Josephson-coupled rotors on a graph of six sites and six bonds

Each site has an angle θᵢ of period 2π, with Lᵢ = −i∂/∂θᵢ and θᵢⱼ = θᵢ − θⱼ. Enclose the lowest eigenvalue E₀ of
  (a) H = L₁² + 2L₂² + L₃² + 2L₄² + L₅² + 2L₆² − 20 cos θ₁₂ − 30 cos θ₂₃ − 60 cos θ₃₄ − 20 cos θ₄₅ − 20 cos θ₄₆ − 20 cos θ₅₆
  (b) H = L₁² + 3L₂² + L₃² + L₄² + 3L₅² + 3L₆² − 6 cos θ₁₂ − 6 cos θ₂₃ − 8 cos θ₃₄ − 8 cos θ₄₅ − 8 cos θ₄₆ − 40 cos θ₅₆
  (c) H = 2L₁² + L₂² + L₃² + L₄² + L₅² + L₆² − 30 cos θ₁₂ − 6 cos θ₂₃ − 6 cos θ₃₄ − 12 cos θ₄₅ − 12 cos θ₄₆ − 12 cos θ₅₆
  (d) H = L₁² + L₂² + 2L₃² + L₄² + L₅² + L₆² − 16 cos θ₁₂ − 30 cos θ₂₃ − 30 cos θ₃₄ − 30 cos θ₄₅ − 30 cos θ₄₆ − 30 cos θ₅₆

Bounds are rounded outwards (lower ones down, upper ones up). Percentages come from the rounded numbers as printed.

(a) For positive ψ, the least value of Hψ/ψ is a lower bound (Barta). Take ln ψ = (3/2) cos θ₁₂ + (3/2) cos θ₂₃ + (5/2) cos θ₃₄ + cos θ₄₅ + (1/2) cos θ₄₆ + (3/2) cos θ₅₆. With aᵢⱼ for its coefficients and sᵢ = Σⱼ aᵢⱼ, Lᵢ²ψ/ψ = Σⱼ aᵢⱼ cos θᵢⱼ − (Σⱼ aᵢⱼ sin θᵢⱼ)², and by Cauchy–Schwarz the square is at most sᵢΣⱼ aᵢⱼ sin²θᵢⱼ. The sites have s = 3/2, 3, 4, 4, 5/2, 2. For H = Σ CᵢLᵢ² − Σ Jᵢⱼ cos θᵢⱼ, a bond with cosine c then contributes at least −aᵢⱼ(Cᵢsᵢ + Cⱼsⱼ)(1 − c²) − [Jᵢⱼ − aᵢⱼ(Cᵢ + Cⱼ)]c:
  1–2: −(45/4)(1 − c²) − (31/2)c ≥ −1493/90, at c = 31/45
  2–3: −15(1 − c²) − (51/2)c ≥ −2067/80, at c = 17/20
  3–4: −30(1 − c²) − (105/2)c ≥ −1695/32, at c = 7/8
  4–5: −(21/2)(1 − c²) − 17c ≥ −365/21, at c = 17/21
  4–6: −6(1 − c²) − 18c ≥ −18, at c = 1
  5–6: −(39/4)(1 − c²) − (31/2)c ≥ −1241/78, at c = 31/39
Adding the minima, E₀ ≥ −146.6864.

For an upper bound, take cos⁶(θ₁₂/2) cos⁸(θ₂₃/2) cos¹²(θ₃₄/2) cos¹⁰(θ₄₅/2) cos⁸(θ₄₆/2). These bonds form a tree, so their angles are independent. A power n has ⟨cos θ⟩ = n/(n + 1), and adds n²/(8n − 4) to ⟨L²⟩ at each end. A bond outside the tree has the product of these means along its path, as the sines average to 0. So ⟨H⟩ = 3·(9/11) + 3·(16/15) + 3·(36/23) + 3·(25/19) + 4·(16/15) − 20·(6/7) − 30·(8/9) − 60·(12/13) − 20·(10/11) − 20·(8/9) − 20·(10/11)·(8/9) ≤ −132.7511.

Hence −146.6864 ≤ E₀ ≤ −132.7511, a gap of 37% of the trial energy's height above the classical minimum (170 − 132.7511 = 37.2489).

(b) Take ln ψ = (1/2) cos θ₁₂ + (1/2) cos θ₂₃ + cos θ₃₄ + (1/2) cos θ₄₅ + (1/2) cos θ₄₆ + (3/2) cos θ₅₆. The sites have s = 1/2, 1, 3/2, 2, 2, 2. The bonds give
  1–2: −(7/4)(1 − c²) − 4c ≥ −4, at c = 1
  2–3: −(9/4)(1 − c²) − 4c ≥ −145/36, at c = 8/9
  3–4: −(7/2)(1 − c²) − 6c ≥ −85/14, at c = 6/7
  4–5, 4–6: −4(1 − c²) − 6c ≥ −25/4, at c = 3/4
  5–6: −18(1 − c²) − 31c ≥ −2257/72, at c = 31/36
Adding the minima, E₀ ≥ −3245/56 ≥ −57.9465.

For an upper bound, take cos²(θ₁₂/2) cos²(θ₂₃/2) cos⁴(θ₃₄/2) cos⁴(θ₄₅/2) cos⁶(θ₅₆/2). So ⟨H⟩ = 4·(1/3) + 4·(1/3) + 2·(4/7) + 4·(4/7) + 6·(9/11) − 6·(2/3) − 6·(2/3) − 8·(4/5) − 8·(4/5) − 8·(4/5)·(6/7) − 40·(6/7) ≤ −49.5670.

Hence −57.9465 ≤ E₀ ≤ −49.5670, a gap of 32% of the trial energy's height above the classical minimum (76 − 49.567 = 26.433).

(c) Take ln ψ = 2 cos θ₁₂ + (1/2) cos θ₂₃ + (1/2) cos θ₃₄ + cos θ₄₅ + cos θ₄₆ + cos θ₅₆. The sites have s = 2, 5/2, 1, 5/2, 2, 2. The bonds give
  1–2: −13(1 − c²) − 24c ≥ −313/13, at c = 12/13
  2–3, 3–4: −(7/4)(1 − c²) − 5c ≥ −5, at c = 1
  4–5, 4–6: −(9/2)(1 − c²) − 10c ≥ −10, at c = 1
  5–6: −4(1 − c²) − 10c ≥ −10, at c = 1
Adding the minima, E₀ ≥ −833/13 ≥ −64.0770.

For an upper bound, take cos⁸(θ₁₂/2) cos⁴(θ₂₃/2) cos⁴(θ₃₄/2) cos⁸(θ₄₅/2) cos⁸(θ₄₆/2). So ⟨H⟩ = 3·(16/15) + 2·(4/7) + 2·(4/7) + 2·(16/15) + 2·(16/15) − 30·(8/9) − 6·(4/5) − 6·(4/5) − 12·(8/9) − 12·(8/9) − 12·(8/9)·(8/9) ≤ −57.3291.

Hence −64.0770 ≤ E₀ ≤ −57.3291, a gap of 33% of the trial energy's height above the classical minimum (78 − 57.3291 = 20.6709).

(d) Take ln ψ = (3/2) cos θ₁₂ + (3/2) cos θ₂₃ + (3/2) cos θ₃₄ + (3/2) cos θ₄₅ + (3/2) cos θ₄₆ + 2 cos θ₅₆. The sites have s = 3/2, 3, 3, 9/2, 7/2, 7/2. The bonds give
  1–2: −(27/4)(1 − c²) − 13c ≥ −1405/108, at c = 26/27
  2–3: −(27/2)(1 − c²) − (51/2)c ≥ −613/24, at c = 17/18
  3–4: −(63/4)(1 − c²) − (51/2)c ≥ −365/14, at c = 17/21
  4–5, 4–6: −12(1 − c²) − 27c ≥ −27, at c = 1
  5–6: −14(1 − c²) − 26c ≥ −365/14, at c = 13/14
Adding the minima, E₀ ≥ −144.6938.

For an upper bound, take cos⁸(θ₁₂/2) cos⁸(θ₂₃/2) cos⁸(θ₃₄/2) cos¹⁴(θ₄₅/2) cos¹⁴(θ₄₆/2). So ⟨H⟩ = 2·(16/15) + 3·(16/15) + 3·(16/15) + 2·(49/27) + 2·(49/27) − 16·(8/9) − 30·(8/9) − 30·(8/9) − 30·(14/15) − 30·(14/15) − 30·(14/15)·(14/15) ≤ −133.8962.

Hence −144.6938 ≤ E₀ ≤ −133.8962, a gap of 34% of the trial energy's height above the classical minimum (166 − 133.8962 = 32.1038).